Casimir bounds for Fe₁₅ as a ring of 5 diamonds

All 15 sites are Fe³⁺ (s = 5/2). H = Σ J Sᵢ·Sⱼ over 25 bonds (model values, cm⁻¹):
J = 20 on 1–2, 1–3, 1–14, 1–15, 2–4, 3–4, 4–5, 4–6, 5–7, 6–7, 7–8, 7–9, 8–10, 9–10, 10–11, 10–12, 11–13, 12–13, 13–14, 13–15
J = 10 on 2–3, 5–6, 8–9, 11–12, 14–15
Bound E₀, the lowest of its 4.7×10¹¹ energies, by splitting H into solvable pieces.

Bounds, including those in the coupled state's steps, are rounded outwards (lower ones down, upper ones up). Gaps, the slack and its shares come from the printed numbers.

If H is a sum of pieces, E₀ is at least the sum of their lowest eigenvalues. S(A) sums the spins on the sites A, so S(A)² = Σ s(s+1) + 2Σ Sᵢ·Sⱼ. Two such spins of sizes a and b, coupled to c (written a ⊗ b → c), have S(A)·S(B) = [c(c+1) − a(a+1) − b(b+1)]/2. Images are under the 320 symmetries generated by (14 15), (5 6), (11 12), (8 9), (2 3), (2 14)(3 15)(4 13)(5 11)(6 12)(7 10) and (1 4)(5 14)(6 15)(7 13)(8 11)(9 12).

Minimizing each bond, E₀ ≥ −20×20×(5/2)×(5/2 + 1) − 5×10×(5/2)×(5/2 + 1) = −3937.5. That would need S₁·S(2,3,14,15) = −4×8.75 = −35, below its minimum −27.5.

A star is a site with some of its neighbours. A linear program shares the couplings among stars:
  15 S₁·S(2,3,14,15) ≥ −15×(5/2)×(10 + 1) = −412.5 [5 images]
  5 S₂·S(1,3,4) ≥ −5×(5/2)×(15/2 + 1) = −106.25 [10 images]
Pairs in several pieces get their full J: 15 + 5 = 20 on 1–2; 2×5 = 10 on 2–3 (and pairs equivalent by symmetry). So E₀ ≥ −5×412.5 − 10×106.25 = −3125. No weights do better: ⟨Sᵢ·Sⱼ⟩ = −6.875 on 1–2; −7.5 on 2–3 (and images) obeys all such inequalities at this energy. But it makes S(1,2,3)² = 26.25 + 2×(−2×6.875 − 7.5) = −16.25, below its minimum 0.75.

Adding triangles:
  15 S₁·S(2,3,14,15) ≥ −15×(5/2)×(10 + 1) = −412.5 [5 images]
  2.5 S(1,2,3)² ≥ 2.5×(1/2)×(3/2) = 1.875 [10 images]
Pairs in several pieces get their full J: 15 + 5 = 20 on 1–2; 2×5 = 10 on 2–3 (and pairs equivalent by symmetry). Subtract the squares' s(s+1) terms, 75×8.75 = 656.25. So E₀ ≥ −5×412.5 + 10×1.875 − 656.25 = −2700. Bicliques such as S(1,4)·S(2,3) gain nothing.

S(A)², S(B)² and S(A)·S(B) commute, so mixed pieces are solvable too, bonded or not:
  20 S₁·S(2,3,14,15) + 2.5 S(2,3,14,15)² is least at 5/2 ⊗ 10 → 15/2: 20×(−27.5) + 2.5×110 = −275 [5 images]
  −5 S₂·S₅ ≥ −5×(5/2)×(5/2) = −31.25 [20 images]
Pairs in several pieces get their full J: 2×5 = 10 on 2–3; 5 − 5 = 0 on 2–5 (and pairs equivalent by symmetry). Subtract the squares' s(s+1) terms, 50×8.75 = 437.5. So E₀ ≥ −5×275 − 20×31.25 − 437.5 = −2437.5.

Any state's mean energy bounds E₀ from above. A collinear state with 2, 3, 5, 6, 8, 9, 11, 12, 14, 15 down frustrates 2–3, 5–6, 8–9, 11–12, 14–15 and gives −20×125 + 5×62.5 = −2187.5. In a coupled state Sᵢ acts as gᵢS(A) (projection theorem), with g = 1 at first. Joining A to B adds the energy K times the product S(A)·S(B), where K = Σ J gᵢgⱼ over the bonds between them:
  Align S(2,3,14,15) to 10: g = 1/4, inner bonds 2×10×6.25 = 125.
  Align S(4,13) to 5: g = 1/2.
  Align S(5,6,8,9) to 10: g = 1/4, inner bonds 2×10×6.25 = 125.
  Align S(11,12) to 5: g = 1/2, inner bonds 10×6.25 = 62.5.
  S(5,6,8,9) with S₇, 10 ⊗ 5/2 → 15/2: product (63.75 − 110 − 8.75)/2 = −27.5, K = 4×20×(1/4) = 20, energy −550; g scales by (110 − 27.5)/63.75 = 22/17 and −5/17.
  S(5…9) with S(11,12), 15/2 ⊗ 5 → 25/2: product (168.75 − 63.75 − 30)/2 = 37.5, K = 0, energy 0; g scales by (63.75 + 37.5)/168.75 = 3/5 and 2/5.
  S(5…9,11,12) with S₁₀, 25/2 ⊗ 5/2 → 10: product (110 − 168.75 − 8.75)/2 = −33.75, K = 2×20×(33/170) + 2×20×(1/5) = 268/17, energy −9045/17; g scales by (168.75 − 33.75)/110 = 27/22 and −5/22.
  S₁ with S(2,3,14,15), 5/2 ⊗ 10 → 15/2: product (63.75 − 8.75 − 110)/2 = −27.5, K = 4×20×(1/4) = 20, energy −550; g scales by (8.75 − 27.5)/63.75 = −5/17 and 22/17.
  S(1,2,3,14,15) with S(5…12), 15/2 ⊗ 10 → 35/2: product (323.75 − 63.75 − 110)/2 = 75, K = 0, energy 0; g scales by (63.75 + 75)/323.75 = 3/7 and 4/7.
  S(1,2,3,5…12,14,15) with S(4,13), 35/2 ⊗ 5 → 25/2: product (168.75 − 323.75 − 30)/2 = −92.5, K = 4×20×(33/238)×(1/2) + 2×20×(81/595)×(1/2) + 2×20×(54/385)×(1/2) > 11.0741, energy < −1024.35.
So E₀ ≤ 2×125 + 62.5 − 2×550 − 9045/17 − 1024.35 < −2343.9, with S = 25/2.

method | certified E₀ | relative gap to −2408.6
25 bonds | ≥ −3937.5 | 63%
+ 95 stars | ≥ −3125.0 | 30%
+ 10 triangles | ≥ −2700.0 | 12%
+ 5 bicliques | ≥ −2700.0 | 12%
25 pieces as above | ≥ −2437.5 | 1.2%
SDP, ⟨O†O⟩ ≥ 0 for O linear in the spins (8 moments, <0.1 s) | ≥ −3062.6 | 27%
SDP, O quadratic (184 moments, 0.4 s) | ≥ −2410.6 | 0.083%
collinear | ≤ −2187.5 | 9.2%
coupled | ≤ −2343.9 | 2.7%
matrix-product state (80 multiplets kept, S = 25/2, 8 s) | ≤ −2408.6 | 0

Uncertified ⟨Sᵢ·Sⱼ⟩, averaged over images, in the matrix-product state (coupled state in brackets): −6.80 (−6.64) on 1–2, 6.25 (6.25) on 2–3. The last split's slack, −2408.6 + 2437.5 = 28.9, divides among its pieces by how far their means in that state (from unrounded correlations) exceed their minima:
piece | mean | minimum | share with images
−5 S₂·S₅ | −30.16 | −31.25 | 75%
20 S₁·S(2,3,14,15) + 2.5 S(2,3,14,15)² | −273.6 | −275 | 24%
Rounding makes the shares total 99%.